Ground-state bootstrap of a Kerr oscillator and one linear mode with one-photon driving

Bosonic modes a and b have, with no cut-off on the number of quanta,
  H = a†²a² − 4a†a + 3(a† + a) + 2b†b + 0.5(a†b + b†a).
Bound its lowest eigenvalue E₀ on both sides.

Bounds, including derived ones, are rounded outwards (lower ones down, upper ones up). Widths and growth factors come from the printed numbers, and keep two significant digits.

Means are taken in a ground state, averaged over complex conjugation, so they are real. The equations of motion are
  [a, H] = 2a†a² − 4a + 0.5b + 3
  [b, H] = 0.5a + 2b
Stationarity, ⟨[O, H]⟩ = 0, gives
  O = a: 2⟨a†a²⟩ − 4⟨a⟩ + 0.5⟨b⟩ + 3 = 0
  O = b: 0.5⟨a⟩ + 2⟨b⟩ = 0
  O = a²: 4⟨a†a³⟩ − 6⟨a²⟩ + ⟨ab⟩ + 6⟨a⟩ = 0
  O = a†b: −2⟨a†b†a²⟩ + 0.5⟨a†a⟩ + 6⟨b†a⟩ − 0.5⟨b†b⟩ − 3⟨b⟩ = 0
  O = ab: 2⟨a†a²b⟩ + 0.5⟨a²⟩ − 2⟨ab⟩ + 0.5⟨b²⟩ + 3⟨b⟩ = 0
No operator lowers the ground energy, so ⟨O†[H, O]⟩ ≥ 0:
  O = a: −2⟨a†²a²⟩ + 4⟨a†a⟩ − 0.5⟨b†a⟩ − 3⟨a⟩ ≥ 0
  O = a†: 2⟨a†²a²⟩ + 0.5⟨b†a⟩ + 3⟨a⟩ − 4 ≥ 0
  O = b: −0.5⟨b†a⟩ − 2⟨b†b⟩ ≥ 0
  O = b†: 0.5⟨b†a⟩ + 2⟨b†b⟩ + 2 ≥ 0
  O = a†a: −0.5⟨b†a⟩ − 3⟨a⟩ ≥ 0
  O = a†b: 2⟨a†²b†a²b⟩ − 0.5⟨a†b†a²⟩ − 2⟨a†b†ab⟩ + 0.5⟨b†²ab⟩ + 3⟨b†ab⟩ − 0.5⟨b†a⟩ − 6⟨b†b⟩ ≥ 0

For a short certificate, H equals −15.38 + v†Gv, where the positive pivots of G's Gaussian elimination show that it is a sum of squares:
  v = (b, a†a, b†, a, a†, 1), G = [1.9886, −0.089, 0, 0.46, 0.074, 0.35; −0.089, 1, 0.089, −0.578, 0.578, −3.27; 0, 0.089, 0.0114, −0.074, 0.04, −0.35; 0.46, −0.578, −0.074, 1.043, 0, 3.51; 0.074, 0.578, 0.04, 0, 0.497, −1.088; 0.35, −3.27, −0.35, 3.51, −1.088, 14.8716], pivots ≈ 2.0, 1.0, 0.0034, 0.45, 0.0029, 0.026
So E₀ ≥ −15.38.

By themselves, squares O†O with O above weight 2 add nothing, since their leading terms can't cancel. They count in the rows that impose both ⟨O†O⟩ ≥ 0 and ⟨O†[H, O]⟩ ≥ 0. The weights are 1 for a and 2 for b. The table has the least and greatest ⟨H⟩ that the constraints allow, for all O up to a weight, from exactly checked semidefinite duals. The width between them is relative to 1.47, the best upper bound's gain over the best coherent state, whose energy is about −13.772.

constraints | free moments | lower | upper | width | seconds
squares only | 16 | −15.2500 | none | — | 0.02
both, weight 2 | 14 | −15.2500 | −13.58 | 1.1 | 0.02
both, weight 3 | 33 | −15.242757 | −15.2407 | 0.0014 | 0.1
both, weight 4 | 60 | −15.24270991 | −15.24270974 | 1.2×10⁻⁷ | 0.6

A trial state with 30 oscillator states a mode gives E₀ ≤ −15.24270989. With constraints left out at weight 3, each bound's distance from the opposite end of the best interval, [−15.24270991, −15.24270989], grows by the factor in brackets:

restriction | lower | upper
O above weight 2 only annihilates | −15.2478 (×110) | −14.87 (×190)
O above weight 2 has at most one creation operator | −15.2438 (×23) | −15.13 (×56)
no O above weight 2 mixes modes | −15.24318 (×10) | −15.225 (×8.8)
⟨O†[H, O]⟩ ≥ 0 only to weight 2, stationarity kept | −15.24371 (×21) | −15.178 (×32)
⟨O†O⟩ only to weight 2 | −15.2444 (×36) | −15.219 (×12)

With ⟨H⟩ at most the trial state's energy, the constraints bound other means, beside uncertified values.

mean of | certified at weight 3 | an optimum with squares only
a†a | [3.26460, 3.26469] | 3.27
b†b | [0.18591, 0.18594] | 0.19
a†²a² | [8.50162, 8.50202] | 8.49
a† + a | [−3.43263, −3.43256] | −3.43
a†² + a² | [4.81689, 4.81701] | 4.80
a†b + b†a | [−1.52013, −1.52000] | −1.53
a†b† + ab | [−1.39024, −1.39015] | −1.41
a†b†ab | [0.570, 0.585] | not fixed

The best coherent state, rounded to a = −1.7 and b = 0.4, gives E₀ ≤ −13.767. On the Fock states |2, 0⟩, |3, 0⟩, |3, 1⟩, |4, 0⟩, |5, 0⟩,
  H = [−6, 3√3, 0, 0, 0; 3√3, −6, 0, 6, 0; 0, 0, −4, 1, 0; 0, 6, 1, −4, 3√5; 0, 0, 0, 3√5, 0],
and the vector (−0.62, 1, 0.08, −0.85, 0.4) gives E₀ ≤ −14.32. The ratio ⟨a†²a²⟩/⟨a†a⟩² is in [0.7976, 0.7978], so the number distribution is narrower than Poisson's. The variance of a + a† is in [0.5631, 0.5640], below the vacuum's 1. The covariance of a†a and b†b is negative, in [−0.038, −0.021].